Handy–Bessis bounds for the well 0.1x⁸ + 2x² − 8x

A particle on the whole line has H = ½p² + V, with V = 0.1x⁸ + 2x² − 8x and ħ = m = 1. Bound the lowest level, E₀.

Bounds, including derived ones, are rounded outwards (lower ones down, upper ones up). Widths come from the printed numbers.

The lowest state has no node, so μₜ = ∫xᵗψ dx are the moments of a positive measure. For a test function h, (H − E)h = R with
  R = −0.5h″ + (0.1x⁸ + 2x² − 8x − E)h.
At E = E₀, ∫Rψ dx = 0. Taking h = xᵗ gives
  0.1μₜ₊₈ + 2μₜ₊₂ − 8μₜ₊₁ − Eμₜ − 0.5t(t − 1)μₜ₋₂ = 0
With μ₀ = 1, in terms of E, μ₁, μ₂, μ₃, μ₄ and μ₅,
  μ₈ = 10E + 80μ₁ − 20μ₂
  μ₉ = 10Eμ₁ + 80μ₂ − 20μ₃
  μ₁₀ = 10 + 10Eμ₂ + 80μ₃ − 20μ₄
  μ₁₁ = 30μ₁ + 10Eμ₃ + 80μ₄ − 20μ₅

Their Hankel matrix must be positive. For instance,
  μ₆μ₈ − μ₇² = 10Eμ₆ + 80μ₁μ₆ − 20μ₂μ₆ − μ₇² ≥ 0
Where that fails, some h has R > 0, which the integral above forbids at E₀. At E = −5.3,
  h = x⁴ − 4x³ + 4x² − 0.4x + 1.1
  h″ = 12x² − 24x + 8
  R = 0.1x¹² − 0.4x¹¹ + 0.4x¹⁰ − 0.04x⁹ + 0.11x⁸ + 2x⁶ − 16x⁵ + 45.3x⁴ − 54x³ + 20.6x² + 1.08x + 1.83
R is positive, with minimum 0.17 at x ≈ 1.27. As h > 0 too, the local energy E + R/h exceeds E, and E₀ > −5.3 (Barta).
At E = −2,
  h = x⁶ − 6x⁵ + 10x⁴ − 5x² − 6x + 1.4
  h″ = 30x⁴ − 120x³ + 120x² − 10
  R = 0.1x¹⁴ − 0.6x¹³ + x¹² − 0.5x¹⁰ − 0.6x⁹ + 2.14x⁸ − 20x⁷ + 70x⁶ − 92x⁵ − 5x⁴ + 88x³ − 19.2x² − 23.2x + 7.8
R is positive, with minimum 0.092 at x ≈ 0.462. Here h changes sign at x ≈ 0.202 and 1.80. Kept only where h < 0, so that hR < 0, the test function is a trial state of energy below E, so E₀ < −2.
The table has the best bounds found as more moments are used, each with an exactly checked h. Diagonalization guides the search for E. The interval's width is relative to the first excitation energy, E₁ − E₀ ≈ 4.06.

moments up to | matrix size | E₀ | width | seconds
x⁸ | 5 | ≥ −6.3 | — | 0.02
x¹⁰ | 6 | ≥ −6.3 | — | 0.03
x¹² | 7 | ≥ −5.0 | — | 0.03
x¹⁴ | 8 | [−4.49, −2.5] | 0.49 | 0.04
x¹⁶ | 9 | [−4.39, −3.84] | 0.14 | 0.05
x²⁰ | 11 | [−4.033, −3.94] | 0.023 | 0.07
x²⁴ | 13 | [−4.014, −3.999] | 0.0037 | 0.1
x²⁸ | 15 | [−4.0069, −4.0044] | 6.2×10⁻⁴ | 0.2
x³² | 17 | [−4.00555, −4.00518] | 9.1×10⁻⁵ | 0.2
x⁴⁰ | 21 | [−4.0054450, −4.005436] | 2.2×10⁻⁶ | 0.4

Any positive factor may multiply both the measure and the test function, which changes the recursion. With moments up to x²⁰, and factors scaled to the diagonalized state's size:

factor | E₀ | width
exp(−0.1x²) | [−4.026, −3.94] | 0.021
exp(−0.2x²) | [−4.025, −3.94] | 0.021
exp(−0.6x²) | [−4.050, −3.985] | 0.016
exp(−0.03x⁴) | [−4.016, −3.972] | 0.011
exp(−0.07x⁴) | [−4.014, −3.995] | 0.0047
exp(−0.2x⁴) | [−4.0068, −4.0049] | 4.7×10⁻⁴

With the factor exp(−0.2x⁴),
  R = −0.5h″ + 0.8x³h′ + (0.1x⁸ − 0.32x⁶ + 3.2x² − 8x − E)h
  0.1μₜ₊₈ − 0.32μₜ₊₆ + 0.8(t + 4)μₜ₊₂ − 8μₜ₊₁ − Eμₜ − 0.5t(t − 1)μₜ₋₂ = 0
At E = −4.1,
  h = x⁶ − 2x⁵ − 10x⁴ + 60x² + 30x + 15
  h′ = 6x⁵ − 10x⁴ − 40x³ + 120x + 30
  h″ = 30x⁴ − 40x³ − 120x² + 120
  R = 0.1x¹⁴ − 0.2x¹³ − 1.32x¹² + 0.64x¹¹ + 9.2x¹⁰ + 3x⁹ − 9.7x⁸ − 32x⁷ − 48.7x⁶ + 71.8x⁵ + 232x⁴ − 340x³ + 114x² + 3x + 1.5
R is positive, with minimum 0.84 at x ≈ 1.40. Also h > 0, so E₀ > −4.1.
At E = −3.9,
  h = x⁴ − x³ − 2.3x² − 2.2x − 0.5
  h′ = 4x³ − 3x² − 4.6x − 2.2
  h″ = 12x² − 6x − 4.6
  R = 0.1x¹² − 0.1x¹¹ − 0.55x¹⁰ + 0.1x⁹ + 0.686x⁸ + 0.704x⁷ + 6.56x⁶ − 13.6x⁵ + 0.86x⁴ + 5.7x³ + 1.03x² − 1.58x + 0.35
R is positive, with minimum 0.045 at x ≈ 1.18. Here h changes sign at x ≈ −0.310 and 2.39, so E₀ < −3.9.

moments up to | E₀ with this factor | width | seconds
x⁸ | ≥ −6.0 | — | 0.02
x¹⁰ | [−4.44, 7.5] | 2.9 | 0.04
x¹² | [−4.22, −3.93] | 0.071 | 0.04
x¹⁴ | [−4.08, −3.95] | 0.032 | 0.04
x¹⁶ | [−4.041, −3.982] | 0.015 | 0.05
x²⁰ | [−4.0068, −4.0049] | 4.7×10⁻⁴ | 0.08
x²⁴ | [−4.00570, −4.00537] | 8.1×10⁻⁵ | 0.1
x²⁸ | [−4.005451, −4.0054397] | 2.8×10⁻⁶ | 0.2
x³² | [−4.0054441, −4.00544240] | 4.2×10⁻⁷ | 0.2
x⁴⁰ | [−4.00544275, −4.00544273] | 4.9×10⁻⁹ | 0.5

Let E* be the lowest level for V = 0.1x⁸ + 2x² − 4x. With test functions exp(−0.2x⁴) h,
  R = −0.5h″ + 0.8x³h′ + (0.1x⁸ − 0.32x⁶ + 3.2x² − 4x − E)h
  0.1μₜ₊₈ − 0.32μₜ₊₆ + 0.8(t + 4)μₜ₊₂ − 4μₜ₊₁ − Eμₜ − 0.5t(t − 1)μₜ₋₂ = 0
  μ₈ = 10E + 40μ₁ − 32μ₂ + 3.2μ₆
  μ₉ = 10Eμ₁ + 40μ₂ − 40μ₃ + 3.2μ₇
  μ₁₀ = 10 + 32E + 128μ₁ − 102.4μ₂ + 10Eμ₂ + 40μ₃ − 48μ₄ + 10.24μ₆
At E = −0.8,
  h = x⁴ − 4x³ + 9x + 8
  h′ = 4x³ − 12x² + 9
  h″ = 12x² − 24x
  R = 0.1x¹² − 0.4x¹¹ − 0.32x¹⁰ + 2.18x⁹ + 0.8x⁸ − 2.88x⁷ + 3.84x⁶ − 26.4x⁵ + 16.8x⁴ + 32.8x³ − 16.4x² − 12.8x + 6.4
R is positive, with minimum 0.13 at x ≈ 0.570. Also h > 0, so E* > −0.8.
At E = −0.34,
  h = x⁶ − 4x⁵ + 2x⁴ + 10x³ − 3.3x² − 18.6x − 9
  h′ = 6x⁵ − 20x⁴ + 8x³ + 30x² − 6.6x − 18.6
  h″ = 30x⁴ − 80x³ + 24x² + 60x − 6.6
  R = 0.1x¹⁴ − 0.4x¹³ − 0.12x¹² + 2.28x¹¹ − 0.97x¹⁰ − 5.06x⁹ + 8.156x⁸ − 26.848x⁷ + 32.02x⁶ + 46.64x⁵ − 70.16x⁴ − 17.8x³ + 32.478x² − 0.324x + 0.24
R is positive, with minimum 0.20 at x ≈ 1.03. Here h changes sign at x ≈ −0.669 and 2.32, so E* < −0.34.
Moments up to x⁴⁰ put E* in [−0.49362116, −0.49362113], and E* − E₀ in [3.51182157, 3.51182162].